Freezing one spin at a time: a lower bound for a 12-site piece of the triangular lattice in the attractive Hubbard model

The sites, with one orbital each, lie on a triangular grid:

   1
 2   3       4   5
   6   7   8   9
    10  11
      12

The 20 nearest-neighbour bonds are 1–2–3, 4–5, 6–7–8–9, 10–11–12, 1–3, 2–6, 3–6, 3–7, 4–8, 4–9, 5–9, 6–10, 7–10, 7–11, 8–11 and 10–12. The Hamiltonian is H = −t Σ hᵢⱼ + U Σ nᵢ↑nᵢ↓, where hᵢⱼ = Σσ (c†ᵢσ cⱼσ + h.c.) hops along a bond. Here t = 1 and U = −2, so energies are in units of t.

We bound E₀, the lowest energy of this finite lattice model with 10 electrons, from below using only 12×12 matrices.

Bounds are rounded outwards (lower ones down, upper ones up), unless marked “about”. Gaps and percentages come from the printed numbers.

The one-electron levels are −3.720, −2.626, −2.090, −0.523, −0.375, 0.568, 1 (three times), 1.765, 1.866 and 2.136, so 10 free electrons close a shell below a gap of 0.943. Minimizing the one-body part and the interaction separately gives about −28.67. From above, the best determinant found gives −23.067 and a Lanczos vector of spin 0 over 627,264 determinants gives E₀ ≤ −23.639, a correlation energy of 0.572.

Every multiplet has a state with five electrons of each spin. Write H = H↑ + H↓, where H↑ has the up spins' one-body terms and half of the interaction. The down electrons don't move in H↑ (a Falicov–Kimball model), so its minimum is found by freezing them on five sites, lowering those by 1, and filling the lowest five levels. H↓ has the same minimum. There are 792 patterns, in 582 symmetry classes, and all were bounded in interval arithmetic in 0.03 s. These are the lowest eight and the highest two. A bond is cut if just one of its ends holds a frozen electron.

frozen on | equivalent patterns | bonds cut | moving electrons there | energy ≥
{1, 5, 6, 8, 12} | 1 | 14 | 3.14 | −12.1510
{1, 5, 7, 8, 12} | 1 | 13 | 3.06 | −12.0711
{1, 6, 7, 8, 12} | 1 | 13 | 2.95 | −12.0524
{1, 5, 6, 8, 10} | 1 | 14 | 3.08 | −12.0504
{1, 5, 6, 8, 11} | 1 | 14 | 3.08 | −12.0492
{1, 6, 8, 11, 12} | 1 | 12 | 2.95 | −12.0408
{1, 4, 6, 8, 12} | 2 | 13 | 3.04 | −12.0390
{1, 5, 8, 10, 12} | 1 | 12 | 3.00 | −12.0382
{2, 3, 4, 9, 11} | 1 | 13 | 2.30 | −11.3082
{2, 3, 4, 5, 9} | 1 | 7 | 2.30 | −11.2719

With {1, 5, 6, 8, 12} frozen, the filled levels are −4.065, −3.073, −2.484, −1.310 and −1.220, and the next is 0.047. Before rounding, the filled levels add up to the table's first energy, so E₀ ≥ 2×(−12.1510) = −24.3020. That closes 87% of the distance from −28.67 to the upper bound and leaves 116% of the correlation energy.

Nothing yet makes the frozen and the moving electrons share one density, as the two spins do at Sᶻ = 0 in any multiplet. Adding Σ wᵢ(nᵢ↑ − nᵢ↓) to H↑ and subtracting it from H↓ leaves H unchanged, and keeps the halves mirror images. A moving electron now pays wᵢ and a frozen one −wᵢ. The table gives mean densities per spin and site for the pattern above, each rounded on its own, and tuned values of w, with w₁ = 0.

equivalent sites | frozen | moving | trial state | w
1 | 1 | 0.67 | 0.56 | 0
2 | 0 | 0.24 | 0.30 | 0.2
3 | 0 | 0.25 | 0.29 | 0.26
4, 9 | 0 | 0.25 | 0.30 | 0.28
5 | 1 | 0.61 | 0.45 | 0.13
6 | 1 | 0.58 | 0.51 | 0.08
7 | 0 | 0.29 | 0.40 | 0.12
8 | 1 | 0.63 | 0.56 | 0.04
10 | 0 | 0.29 | 0.38 | 0.15
11 | 0 | 0.29 | 0.38 | 0.15
12 | 1 | 0.64 | 0.57 | 0

lowest patterns now | bonds cut | filled levels' sum ≥ | Σw over the pattern | energy ≥
{1, 3, 5, 8, 10} | 14 | −11.3181 | 0.58 | −11.8981
{3, 4, 5, 8, 12} | 11 | −11.1881 | 0.71 | −11.8981
{3, 4, 7, 10, 11} | 12 | −10.9379 | 0.96 | −11.8979
{2, 4, 7, 10, 11} | 13 | −10.9978 | 0.9 | −11.8978
{2, 5, 7, 8, 12} | 14 | −11.4077 | 0.49 | −11.8977
{3, 4, 6, 8, 12} | 13 | −11.2374 | 0.66 | −11.8974

So E₀ ≥ 2×(−11.8981) = −23.7962, and the gap shrinks by 76%, to 27% of the correlation energy. For other U and electron numbers N the same steps give:

U | N | a lowest pattern at w = 0 | bonds cut | E₀ ≥ | with tuned w | E₀ ≤ (determinant)
−4 | 10 | {1, 5, 6, 8, 12} | 14 | −31.107 | −30.435 | −28.315
0.5 | 10 | {2, 3, 4, 9, 11} | 13 | −17.848 | −17.655 | −17.594
2 | 10 | {2, 3, 4, 9, 10} | 13 | −15.716 | −15.181 | −14.391
4 | 10 | {2, 3, 4, 9, 10} | 13 | −13.555 | −13.035 | −10.675
8 | 10 | {2, 3, 4, 5, 10} | 12 | −11.084 | −10.736 | −7.342
16 | 10 | {2, 4, 5, 7, 12} | 13 | −9.148 | −8.835 | −5.375
−2 | 4 | {4, 9} | 4 | −13.846 | −13.713 | −13.468
−2 | 6 | {3, 4, 11} | 11 | −19.055 | −18.814 | −18.445
−2 | 8 | {3, 5, 8, 10} | 14 | −21.755 | −21.706 | −20.813
−2 | 12 | {1, 5, 6, 7, 8, 12} | 15 | −25.351 | −24.810 | −23.983
−2 | 14 | {1, 2, 3, 5, 8, 10, 12} | 13 | −25.730 | −25.484 | −24.485
−2 | 16 | {1, 2, 3, 5, 8, 10, 11, 12} | 11 | −26.191 | −25.965 | −25.047